Does a stack of four dielectric layers reflect at every angle up to 90°?

An infinite stack of period 1 has thicknesses d = 0.2, 0.2, 0.2 and 0.4 and permittivities ε = 12.5, 20, 12.5 and 2. Let ν be the period over the vacuum wavelength, and λ = (2πν)². Light that has angle θ in vacuum obeys −(p u′)′ = λ w u, with p = 1 and w = ε − sin²θ for TE waves, or p = 1/ε and w = 1 − sin²θ/ε for TM waves. The first gap runs from ν₁ to ν₂. Is any frequency in it for both polarizations and all θ ≤ 90°?

Bounds are rounded outwards (lower ones down, upper ones up). Percentages come from the printed numbers.

As θ grows w falls, so by min–max every edge rises, and only ν₂ at 0° and ν₁ at 90° matter. At 0° the two polarizations have the same bands, so start there with TE. The edges are the two lowest antiperiodic eigenvalues λⱼ = 1/xⱼ, and by Hadamard's theorem the period's transfer matrix has (2 + tr T)/4 = Π(1 − λxⱼ). A layer with r = d/p, m = wd and φ² = λrm multiplies (u, pu′) by [[cos φ, r sin φ/φ], [−λm sin φ/φ, cos φ]]. The running product T is a power series with exact rational coefficients, shown here cut short and rounded:

through layer | r | m | T₁₁ | T₁₂ | T₂₁ | T₂₂
1 | 0.2 | 2.5 | 1 − 0.25λ + 0.010417λ² | 0.2 − 0.016667λ | −2.5λ + 0.20833λ² | 1 − 0.25λ + 0.010417λ²
2 | 0.2 | 4 | 1 − 1.15λ + 0.24542λ² | 0.4 − 0.17333λ | −6.5λ + 2.7417λ² | 1 − 1.45λ + 0.31042λ²
3 | 0.2 | 2.5 | 1 − 2.7λ + 1.2λ² | 0.6 − 0.58λ | −9λ + 7.45λ² | 1 − 2.7λ + 1.2λ²
4 | 0.4 | 0.8 | 1 − 6.46λ + 4.8083λ² | 1 − 1.7773λ | −9.8λ + 11.093λ² | 1 − 3.34λ + 2.1259λ²

The full, unrounded product has
(2 + tr T)/4 ≈ 1 − 2.45 λ + 1.733533 λ² − 0.4827532 λ³ + 0.07154624 λ⁴ − 0.006579591 λ⁵ + …

The xⱼ are the Green's operator's eigenvalues, all positive, and Newton's identities give its traces sₙ = Σ xⱼⁿ:
s₁ = Σr Σm/4 = 1×9.8/4 = 2.45
s₂ ≈ 2.45 s₁ − 1.733533 × 2 ≈ 2.535434
s₃ ≈ 2.45 s₂ − 1.733533 s₁ + 0.4827532 × 3 ≈ 3.412917
s₄ ≈ 2.45 s₃ − 1.733533 s₂ + 0.4827532 s₁ − 0.07154624 × 4 ≈ 4.862949
s₅ ≈ 2.45 s₄ − 1.733533 s₃ + 0.4827532 s₂ − 0.07154624 s₁ + 0.006579591 × 5 ≈ 7.079419

Since x₁ ≤ s₁, ν₁ ≥ 0.101 (Lyapunov, Krein). The ratio sₙ/sₙ₋₁ bounds x₁ from below, being a weighted mean of the xⱼ. Likewise the roots of (s₃ − xs₂)(s₅ − xs₄) = (s₄ − xs₃)² are Ritz values, and bound x₁ and x₂ from below. From these s₂ to s₅, x² − 1.98414x + 0.752837 ≈ 0, so x₁ ≥ 1.4730 and x₂ ≥ 0.511. Each leaves less of s₅ for the other: x₁⁵ + x₂⁵ ≤ s₅, with x₂ ≤ x₁, gives x₁ ≤ 1.4777 and x₂ ≤ 0.680. The exact traces confirm all four. Without rounding, in terms of ν = 1/(2π√x), and ending at other traces, against a true gap of about 0.078439 (uncertified, from the roots of 2 + tr T):

last trace | ν₁ | ν₂ | share of the gap proved
1 | ≥ 0.101 | ≥ 0.143 | none
2 | [0.126, 0.157] | ≥ 0.149 | none
3 | [0.1297, 0.1372] | ≥ 0.159 | 27.8%
4 | [0.1306, 0.1326] | [0.172, 0.322] | 50.2%
5 | [0.13092, 0.13114] | [0.193, 0.223] | 78.9%
6 | [0.130979, 0.130994] | [0.2053, 0.2116] | 94.7%
7 | [0.1309831, 0.1309843] | [0.2086, 0.2098] | 99.0%
8 | [0.1309834, 0.1309836] | [0.20927, 0.20949] | 99.8%
9 | [0.1309835, 0.1309836] | [0.209395, 0.209435] | 99.96%

For TM at 90°:

through layer | r | m | T₁₁ | T₁₂ | T₂₁ | T₂₂
1 | 2.5 | 0.184 | 1 − 0.23λ + 0.0088167λ² | 2.5 − 0.19167λ | −0.184λ + 0.014107λ² | 1 − 0.23λ + 0.0088167λ²
2 | 4 | 0.19 | 1 − 1.346λ + 0.26994λ² | 6.5 − 2.5683λ | −0.374λ + 0.15179λ² | 1 − 1.085λ + 0.21687λ²
3 | 2.5 | 0.184 | 1 − 2.511λ + 1.0395λ² | 9 − 6.9675λ | −0.558λ + 0.499584λ² | 1 − 2.511λ + 1.0395λ²
4 | 0.8 | 0.2 | 1 − 3.0374λ + 1.6530λ² | 9.8 − 9.7176λ | −0.758λ + 1.0518λ² | 1 − 4.391λ + 2.6829λ²

The full, unrounded product has
(2 + tr T)/4 ≈ 1 − 1.8571 λ + 1.0839911 λ² − 0.25165519 λ³ + 0.031183710 λ⁴ − 0.0023990392 λ⁵ + …

s₁ = Σr Σm/4 = 9.8×0.758/4 = 1.8571
s₂ ≈ 1.8571 s₁ − 1.0839911 × 2 ≈ 1.2808382
s₃ ≈ 1.8571 s₂ − 1.0839911 s₁ + 0.25165519 × 3 ≈ 1.1205303
s₄ ≈ 1.8571 s₃ − 1.0839911 s₂ + 0.25165519 s₁ − 0.031183710 × 4 ≈ 1.0351336
s₅ ≈ 1.8571 s₄ − 1.0839911 s₃ + 0.25165519 s₂ − 0.031183710 s₁ + 0.0023990392 × 5 ≈ 0.98411524

From these s₂ to s₅, x² − 1.431930x + 0.4445431 ≈ 0, so x₁ ≥ 0.97685 and x₂ ≥ 0.455. Then x₁ ≤ 0.99283 and x₂ ≤ 0.625. The exact traces confirm all four. Without rounding, in terms of ν = 1/(2π√x), and ending at other traces, against a true gap of about 0.056574:

last trace | ν₁ | ν₂ | share of the gap proved
1 | ≥ 0.116 | ≥ 0.165 | none
2 | [0.149, 0.192] | ≥ 0.177 | none
3 | [0.156, 0.171] | ≥ 0.181 | 17.7%
4 | [0.1584, 0.1646] | [0.187, 0.386] | 39.6%
5 | [0.1597, 0.1611] | [0.201, 0.236] | 70.5%
6 | [0.16011, 0.16026] | [0.2129, 0.2194] | 93.0%
7 | [0.160163, 0.160175] | [0.2160, 0.2172] | 98.7%
8 | [0.1601675, 0.1601685] | [0.21663, 0.21681] | 99.8%
9 | [0.1601678, 0.1601680] | [0.216725, 0.216752] | 99.97%

So ν₁ at 90° lies in [0.1601678, 0.1601680] for TM, and nine traces likewise put it in [0.13565, 0.13566] for TE, against [0.209395, 0.209435] for ν₂ at 0°. Hence 0.1601680 < ν < 0.209395 is in the gap throughout, which is 63% of the gap proved at 0°.